Binary alloy on the hcp lattice, with V₁, V₁′, V₂ and V₄

The infinite hcp lattice consists of the integer points (x, y, z) with x − y ≡ 0 mod 3 for even z and x − y ≡ 1 mod 3 for odd z, with metric R² = x² + xy + y² + 2z². Each site has an occupation n = 0 or 1, and H = Σ V nᵢnⱼ, counting each pair once, with couplings labelled by symmetry class. A solute atom has n = 1, and a host atom n = 0.

class | R² | example | pairs per site
1 | 3 | (0,0,0) to (1,1,0), Δz = 0 | 3
1′ | 3 | (0,0,0) to (1,0,1), Δz = ±1 | 3
2 | 6 | (0,0,0) to (0,2,1) | 3
4 | 9 | (0,0,0) to (2,1,1), Δz = ±1 | 6

Bound the least energy per site E₀ at each concentration θ from 0 to 1/2, for (V₁, V₁′, V₂, V₄) = (3, 2, −1, 1), (4, 4, 1, 1), (6, 2, 3, −1), (12, 4, 1, 2) and (6, 4, 2, 1).

With spatial averages θ = ⟨n⟩ and P = ⟨nᵢnⱼ⟩, the energy per site is E = 3V₁P₁ + 3V₁′P₁′ + 3V₂P₂ + 6V₄P₄. An inequality that holds in every state of a small cluster can be averaged over all the cluster's symmetry images. That makes it a linear constraint on these moments in any configuration, periodic or not. Below, a, b, c, … are the values on a cluster's sites, in order, and brackets give the classes of their pairs. Coexisting domains of two structures attain the chord between their points (θ, E). Kanamori's method proves a chord to be E₀ by writing E minus the chord as a sum of nonnegative terms.

For (3, 2, −1, 1), E = 9P₁ + 6P₁′ − 3P₂ + 6P₄. A search of periodic cells suggests these structures, with moments (θ, P₁, P₁′, P₂, P₄):
I: the pure host; (0, 0, 0, 0, 0); E = 0
II: solute atoms only at (0,0,0), (0,2,1), with periods (0,0,2), (2,2,0), (−2,4,0) (8-site cell, D0₁₉ order); (1/4, 0, 0, 1/4, 0); E = −3/4
III: solute atoms only where x + y ≡ 0 mod 2 (4-site cell, B19 order); (1/2, 1/6, 1/6, 1/2, 1/6); E = 2

On the pair a (0,0,0), b (0,2,1) [in class 2], L₁ = ⟨b(1−a)⟩ = θ − P₂ ≥ 0.
Chord I–II is exact, as E + 3θ = 3L₁ + 9P₁ + 6P₁′ + 6P₄ ≥ 0.
On the right triangle a (0,0,0), b (2,1,1), c (0,2,1) [bc in class 1; ac in 2; ab in 4], the integer N = a+b−c has ⟨N⟩ = θ and ⟨N²⟩ = 3θ − 2P₁ − 2P₂ + 2P₄, so N(N−1) ≥ 0 gives L₂ = θ − P₁ − P₂ + P₄ ≥ 0.
On the rhombus a (0,0,0), b (1,1,0), c (0,−1,1), d (1,0,1) [ab, cd in 1; ac, ad, bd in 1′; bc in 4], N = a+b+c+d has ⟨N⟩ = 4θ and ⟨N²⟩ = 4θ + 4P₁ + 6P₁′ + 2P₄, so (N−1)(N−2) ≥ 0 gives L₃ = 1 − 4θ + 2P₁ + 3P₁′ + P₄ ≥ 0.
On the tetrahedron a (0,0,0), b (1,1,0), c (−1,2,0), d (0,−1,1) [ab, ac, bc in 1; ad in 1′; bd, cd in 4], N = a+b+c+d has ⟨N⟩ = 4θ and ⟨N²⟩ = 4θ + 6P₁ + 2P₁′ + 4P₄, so (N−1)(N−2) ≥ 0 gives L₄ = 1 − 4θ + 3P₁ + P₁′ + 2P₄ ≥ 0.
Chord II–III is exact, as E − (11θ − 7/2) = (11/4)L₁ + (1/4)L₂ + (5/4)L₃ + (9/4)L₄ ≥ 0.

The formation energies E − 18θ are −21/4 (II) and −7 (III). A linear program at fixed θ also bounds E₀, starting from the range that the one-site moment leaves each term alone (Fréchet's inequalities). The table gives its bound at the θ of II and III as larger clusters are admitted, and the worst gap there, relative to the 5/2 by which III beats a random arrangement with the same θ, which has E = 9/2.

θ | 1/4 | 1/2 | gap
each term alone (Fréchet) | −3/4 | −3/2 | 140%
plus L on ≤ 3 sites | −3/4 | −3/2 | 140%
plus L on ≤ 4 sites | −3/4 | 2 | 0

For (4, 4, 1, 1), E = 12P₁ + 12P₁′ + 3P₂ + 6P₄. The candidates are:
I: θ = 0, E = 0
IV: solute atoms only where 2x + 3z ≡ 1 mod 6 (6-site cell, space group P-62m); (1/6, 0, 0, 0, 0); E = 0
II: θ = 1/4, E = 3/4
V: solute atoms only where 2x + 3z ≡ 0, 2 mod 6 (6-site cell, space group P-62m); (1/3, 1/6, 0, 0, 0); E = 2
VI: solute atoms only where z ≡ 1 mod 2 (2-site cell, space group P-6m2); (1/2, 1/2, 0, 0, 0); E = 6

Chord I–IV is exact, as E = 12P₁ + 12P₁′ + 3P₂ + 6P₄ ≥ 0.
On a (0,0,0), b (1,1,0), c (−1,2,0), d (1,0,1), e (2,1,1), f (0,2,1) [ab, ac, bc, de, df, ef in 1; ad, bd, be, bf, cf in 1′; af, cd in 2; ae, ce in 4], N = a+b+c+d+e+f has ⟨N⟩ = 6θ and ⟨N²⟩ = 6θ + 12P₁ + 10P₁′ + 4P₂ + 4P₄, so (N−1)(N−2) ≥ 0 gives L₅ = 1 − 6θ + 6P₁ + 5P₁′ + 2P₂ + 2P₄ ≥ 0.
Chord IV–II is exact, as E − (9θ − 3/2) = (3/2)L₅ + 3P₁ + (9/2)P₁′ + 3P₄ ≥ 0.
Chord II–V is exact, as E − (15θ − 3) = (3/2)L₃ + (3/2)L₅ + (3/2)P₄ ≥ 0.
On the sites of L₅, N = a+b+c+d+e+f has ⟨N⟩ = 6θ and ⟨N²⟩ = 6θ + 12P₁ + 10P₁′ + 4P₂ + 4P₄, so (N−2)(N−3) ≥ 0 gives L₆ = 3 − 12θ + 6P₁ + 5P₁′ + 2P₂ + 2P₄ ≥ 0.
Chord V–VI is exact, as E − (24θ − 6) = (3/2)L₃ + (3/2)L₆ + (3/2)P₄ ≥ 0.
The formation energies E − 33θ are −11/2 (IV), −15/2 (II), −9 (V) and −21/2 (VI). At θ = 1/2 the linear program's bound, with Fréchet's inequalities always kept, drops from 6 to 54/11 without L₆. No other single L matters there.

For (6, 2, 3, −1), E = 18P₁ + 6P₁′ + 9P₂ − 6P₄. The candidates are:
I: θ = 0, E = 0
VII: solute atoms only where 4x − y ≡ 0, 7 mod 18 (12-site cell, space group P2₁/m); (1/6, 0, 0, 0, 1/12); E = −1/2
VIII: solute atoms only where 4x − y ≡ 0, 1, 7, 12 mod 18 (12-site cell, space group P2₁/m); (1/3, 1/18, 1/9, 0, 7/36); E = 1/2
IX: solute atoms only where x + y + z ≡ 0 mod 2 (4-site cell, space group Pmmn); (1/2, 1/6, 1/3, 0, 1/3); E = 3

On the sites of L₄, N = a+b+c−d has ⟨N⟩ = 2θ and ⟨N²⟩ = 4θ + 6P₁ − 2P₁′ − 4P₄, so N(N−1) ≥ 0 gives L₇ = θ + 3P₁ − P₁′ − 2P₄ ≥ 0.
Chord I–VII is exact, as E + 3θ = 3L₇ + 9P₁ + 9P₁′ + 9P₂ ≥ 0.
On the regular octahedron a (0,0,0), b (1,1,0), c (−1,2,0), d (1,0,1), e (−1,1,1), f (0,2,1) [ab, ac, bc, de, df, ef in 1; ad, ae, bd, bf, ce, cf in 1′; af, be, cd in 2], N = a+b+c+d+e+f has ⟨N⟩ = 6θ and ⟨N²⟩ = 6θ + 12P₁ + 12P₁′ + 6P₂, so (N−1)(N−2) ≥ 0 gives L₈ = 1 − 6θ + 6P₁ + 6P₁′ + 3P₂ ≥ 0.
Chord VII–VIII is exact, as E − (6θ − 3/2) = 3L₇ + (3/2)L₈ + (9/2)P₂ ≥ 0.
On the square a (0,0,0), b (1,1,0), c (−1,1,1), d (0,2,1) [ab, cd in 1; ac, bd in 1′; ad, bc in 2], N = a+b+c+d has ⟨N⟩ = 4θ and ⟨N²⟩ = 4θ + 4P₁ + 4P₁′ + 4P₂, so (N−1)(N−2) ≥ 0 gives L₉ = 1 − 4θ + 2P₁ + 2P₁′ + 2P₂ ≥ 0.
Chord VIII–IX is exact, as E − (15θ − 9/2) = 3L₇ + (9/2)L₉ ≥ 0.
The formation energies E − 27θ are −5 (VII), −17/2 (VIII) and −21/2 (IX). At θ = 1/2 the linear program's bound drops from 3 to 0 without L₇ and 12/7 without L₉. No other single L matters there.

For (12, 4, 1, 2), E = 36P₁ + 12P₁′ + 3P₂ + 12P₄. The candidates are:
I: θ = 0, E = 0
IV: θ = 1/6, E = 0
II: θ = 1/4, E = 3/4
X: solute atoms only where x ≡ 0 mod 3 (6-site cell, space group Cmcm); (1/3, 0, 1/9, 1/9, 1/9); E = 3
III: θ = 1/2, E = 23/2

Chord I–IV is exact, as E = 36P₁ + 12P₁′ + 3P₂ + 12P₄ ≥ 0.
Chord IV–II is exact, as E − (9θ − 3/2) = (3/2)L₅ + 27P₁ + (9/2)P₁′ + 9P₄ ≥ 0.
Chord II–X is exact, as E − (27θ − 6) = (9/2)L₄ + (3/2)L₅ + (27/2)P₁ ≥ 0.
On (0,0,0), (1,1,0), (−1,2,0) [all pairs in class 1], (a+b+c−1)(a+b+c−2) ≥ 0 gives L₁₀ = 1 − 3θ + 3P₁ ≥ 0.
On a (2,−1,0), b (0,0,0), c (−2,1,0), d (1,1,0), e (−1,2,0), f (0,3,0), g (1,0,1), k (−1,1,1), l (0,2,1), add these lines, whose means follow the arrows:
  −2(a + c + f) − 3(b + d + e) − 4(g + k + l) → −27θ
  2(gk + gl + kl) + ab + ad + bc + bd + be + ce + de + df + ef → 15P₁
  ag + bg + bk + ck + dg + dl + ek + el + fl → 9P₁′
  bl + dk + eg → 3P₂
  ak + al + cg + cl + fg + fk → 6P₄
Over 2⁹ states the least sum is −7, so L₁₁ = 7 − 27θ + 15P₁ + 9P₁′ + 3P₂ + 6P₄ ≥ 0.
Chord X–III is exact, as E − (51θ − 14) = 3L₄ + 4L₁₀ + L₁₁ ≥ 0.
The formation energies E − 63θ are −21/2 (IV), −15 (II), −18 (X) and −20 (III). At θ = 1/2 the linear program's bound drops from 23/2 to 11 without L₄, 21/2 without L₁₀ and 45/4 without L₁₁. No other single L matters there.

For (6, 4, 2, 1), E = 18P₁ + 12P₁′ + 6P₂ + 6P₄. The candidates are:
I: θ = 0, E = 0
IV: θ = 1/6, E = 0
XI: solute atoms only where x + y + 4z ≡ 0, 3 mod 8 (16-site cell, space group Pnma); (1/4, 0, 1/12, 0, 1/24); E = 5/4
X: θ = 1/3, E = 8/3
XII: solute atoms only where x + y + 4z ≡ 0, 2, 5 mod 8 (16-site cell, space group Pmmn); (3/8, 1/24, 1/6, 1/12, 1/8); E = 4
XIII: solute atoms only where 2x + 3z ≡ 0, 3, 5 mod 6 (6-site cell, space group Amm2); (1/2, 1/6, 2/9, 2/9, 2/9); E = 25/3

Chord I–IV is exact, as E = 18P₁ + 12P₁′ + 6P₂ + 6P₄ ≥ 0.
On a (0,0,0), b (1,1,0), c (−1,2,0), d (0,3,0), e (1,0,1), f (−1,1,1), g (2,1,1), k (0,2,1), add:
  −(b + c + d + e + g + k) → −6θ
  ab + ac + bc + bd + cd + ef + eg + ek + fk + gk → 10P₁
  be + bg + bk + ck + dk − af → 4P₁′
  ce + dg → 2P₂
  ag + cg + de + df → 4P₄
Over 2⁸ states the least sum is −1, so L₁₂ = 1 − 6θ + 10P₁ + 4P₁′ + 2P₂ + 4P₄ ≥ 0.
Chord IV–XI is exact, as E − (15θ − 5/2) = 2L₅ + (1/2)L₁₂ + P₁ + P₂ ≥ 0.
On a (2,−1,0), b (0,0,0), c (1,1,0), d (2,1,1), e (0,2,1) [ab, ac, bc, de in 1; cd, ce in 1′; ad, be in 2; ae, bd in 4], N = a+b+c+d+e has ⟨N⟩ = 5θ and ⟨N²⟩ = 5θ + 8P₁ + 4P₁′ + 4P₂ + 4P₄, so (N−1)(N−2) ≥ 0 gives L₁₃ = 1 − 5θ + 4P₁ + 2P₁′ + 2P₂ + 2P₄ ≥ 0.
Chord XI–X is exact, as E − (17θ − 3) = 2L₅ + L₁₃ + 2P₁ ≥ 0.
On the tetrahedron a (0,0,0), b (1,0,1), c (2,1,1), d (0,2,1) [bc, bd, cd in 1; ab in 1′; ad in 2; ac in 4], N = a+b+c+d has ⟨N⟩ = 4θ and ⟨N²⟩ = 4θ + 6P₁ + 2P₁′ + 2P₂ + 2P₄, so (N−1)(N−2) ≥ 0 gives L₁₄ = 1 − 4θ + 3P₁ + P₁′ + P₂ + P₄ ≥ 0.
Chord X–XII is exact, as E − (32θ − 8) = 2L₆ + 2L₁₄ ≥ 0.
On a (2,−1,0), b (0,0,0), c (3,0,0), d (1,1,0), e (−1,2,0), f (2,2,0), g (0,3,0), k (1,0,1), l (2,1,1), m (0,2,1), add:
  −2(a + b + c + e + f + g) − 3(k + l + m) − 4d → −25θ
  ab + ac + ad + bd + be + cd + cf + de + df + dg + eg + fg + kl + km + lm → 15P₁
  dk + dl + dm → 3P₁′
  al + bm + ck + ek + fm + gl → 6P₂
  am + bl + cm + el + fk + gk → 6P₄
Over 2¹⁰ states the least sum is −7, so L₁₅ = 7 − 25θ + 15P₁ + 3P₁′ + 6P₂ + 6P₄ ≥ 0.
On a (2,−1,0), b (0,0,0), c (−2,1,0), d (1,1,0), e (−1,2,0), f (0,3,0), g (0,−1,1), k (1,0,1), l (−1,1,1), m (2,1,1), o (0,2,1), p (−2,3,1), add:
  −4(a + c + f + g + m + p) − 7(b + d + e + k + l + o) → −66θ
  2(ab + ad + bc + bd + be + ce + de + df + ef + gk + gl + kl + km + ko + lo + lp + mo + op) → 36P₁
  ak + bg + bk + bl + cl + dk + dm + do + el + eo + ep + fo → 12P₁′
  2(bo + dl + ek) + ag + am + cg + cp + fm + fp → 12P₂
  al + ao + bm + bp + ck + co + dg + dp + eg + em + fk + fl → 12P₄
Over 2¹² states the least sum is −19, so L₁₆ = 19 − 66θ + 36P₁ + 12P₁′ + 12P₂ + 12P₄ ≥ 0.
Chord XII–XIII is not proved: E − ((104/3)θ − 325/36) = (25/12)L₆ + (1/12)L₁₀ + (1/12)L₁₅ + (1/9)L₁₆ ≥ 0 falls 1/36 short.
The formation energies E − 42θ are −7 (IV), −37/4 (XI), −34/3 (X), −47/4 (XII) and −38/3 (XIII). At θ = 1/2 the linear program's bound drops from 25/3 to 8 without L₆ and 33/4 without L₁₆. No other single L matters there.

The searches whose results were kept took 0.8 s.